Ising model on the two-sublattice honeycomb lattice, with J₁, J₂′ and h

The infinite two-sublattice honeycomb lattice consists of the integer points (x, y) with x − y ≡ 1 (type A) or 2 (type B) mod 3, with metric R² = x² + xy + y². Each site has a spin σ = ±1, and H = Σ J σᵢσⱼ − Σ h σᵢ, counting each pair once, with couplings labelled by symmetry class.

class | R² | example | pairs per site
1 | 1 | (1,0) to (0,1), A–B | 3/2
2′ | 3 | (2,0) to (0,1), B–B | 3/2

Bound the ground-state energy per site, E₀, for (J₁, J₂′, h) = (−4, 3, 1), (2, 1, 1) and (−2, 1, 1).

With spatial averages M = ⟨σ⟩ and C = ⟨σᵢσⱼ⟩, the energy per site is E = (3/2)J₁C₁ + (3/2)J₂′C₂′ − (1/2)hM_A − (1/2)hM_B. An inequality that holds in every state of a small cluster can be averaged over all the cluster's symmetry images. That makes it a linear constraint on these moments in any configuration, periodic or not. Below, a, b, c, … are the values on a cluster's sites, in order, and brackets give the classes of their pairs. Each step adds a constraint that the last optimum violates, and minimizes E again. The steps were picked from a wider search, with the final certificate known.

For (−4, 3, 1), E = −(1/2)M_A − (1/2)M_B − 6C₁ + (9/2)C₂′. Term by term, E ≥ −23/2 at the moments (M_A, M_B, C₁, C₂′) = (1, 1, 1, −1).
On the pair a (2,0), b (0,1) [types BB; in class 2′], L₁ = ⟨(1−a)(1−b)⟩ = 1 − 2M_B + C₂′ ≥ 0. It was −2 at the last optimum; now linear programming gives E ≥ −11 at (1, 0, 1, −1).
On (1,0), (0,1) [types AB; in class 1], L₂ = ⟨(1−a)(1+b)⟩ = 1 − M_A + M_B − C₁ ≥ 0. It was −1; now E ≥ −21/2 at (0, 0, 1, −1).
On the triangle a (1,0), b (2,0), c (0,1) [types ABB; ab, ac in class 1; bc in 2′], ⟨(b+c−a)²⟩ = 3 − 4C₁ + 2C₂′ ≥ 1, as the sum is odd, so L₃ = 1 − 2C₁ + C₂′ ≥ 0. It was −2; now E ≥ −5 at (1, 0, 0, −1).
On (1,−1), (2,0), (0,1) [types BBB; all pairs in class 2′], (a+b+c)² ≥ 1 gives L₄ = 1 + 3C₂′ ≥ 0. It was −2; now E ≥ −25/6 at (1, 1/3, 1/3, −1/3).
The certificate is E + 25/6 = (1/4)L₁ + 3L₃ + (5/12)L₄ + (1/2)(1 − M_A), in which no term is negative. From above, a search of periodic cells suggests σ = −1 only at (0,1), with periods (3,0), (0,3) (6-site √3×√3 cell). Per cell 3 of 9 and 6 of 9 pairs are antiparallel, which matches the optimum, so E₀ = −25/6.
Relative to the ordering energy (a uniformly random configuration’s energy minus this one’s), 25/6, the gap went 176%, 164%, 152%, 20%, 0, and dropping one constraint reopens it to 8.0% (L₁), 88% (L₃) or 20% (L₄). For general couplings the multipliers are h/4 on L₁, −3J₁/4 on L₃, (3J₁ + 6J₂′ − h)/12 on L₄ and h/2 on (1 − M_A). Varying h alone, the proof holds for 0 ≤ h ≤ 6. Above 6 the structure is beaten by σ = +1 everywhere, with moments (1, 1, 1, 1).

For (2, 1, 1), E = −(1/2)M_A − (1/2)M_B + 3C₁ + (3/2)C₂′. With L₁ to L₄, E ≥ −25/6 at (1, 1/3, −1, −1/3).
On the sites of L₂, L₅ = ⟨(1−a)(1−b)⟩ = 1 − M_A − M_B + C₁ ≥ 0. It was −4/3; now E ≥ −7/2 at (1, −1, −1, −1/3).
On the sites of L₃, (a+b+c)² ≥ 1 gives L₆ = 1 + 2C₁ + C₂′ ≥ 0. It was −4/3; now E ≥ −11/6 at (1, −1/3, −1/3, −1/3).
The certificate is E + 11/6 = (1/12)L₄ + (1/2)L₅ + (5/4)L₆. Take σ = −1 only at (2,0), (0,1), with periods (3,0), (0,3) (6-site √3×√3 cell). Per cell 6 of 9 and 6 of 9 pairs are antiparallel, which matches the optimum, so E₀ = −11/6.
Relative to the ordering energy, 11/6, the gap went 127%, 91%, 0, and dropping one constraint reopens it to 9.1% (L₄), 36% (L₅) or 91% (L₆). The simpler choice of σ = +1 on type A and σ = −1 on type B has moments (1, −1, −1, 1), so the certificate's nonzero term is L₄ = 4, and it lies (1/12)·4 = 1/3 above the lower bound.

For (−2, 1, 1), E = −(1/2)M_A − (1/2)M_B − 3C₁ + (3/2)C₂′. With L₁ to L₆, E ≥ −5/2 at (1, 1, 1, 1).
The certificate is E + 5/2 = (1/4)L₁ + (5/4)L₃ + (1/2)(1 − M_A) + (1/2)(1 − C₁). Take σ = +1 everywhere. Per cell 0 of 3 and 0 of 3 pairs are antiparallel, which matches the optimum, so E₀ = −5/2.
Relative to the ordering energy, 5/2, dropping one constraint reopens the gap to 53% (L₃). Dropping just L₁ costs nothing. As C₂′ = 1 + L₃ − 2(1 − C₁), and C₂′ ≤ 1 always, any configuration within ε of E₀ has 1 − 4ε ≤ C₂′ ≤ 1.

The searches whose results were kept took 0.4 s.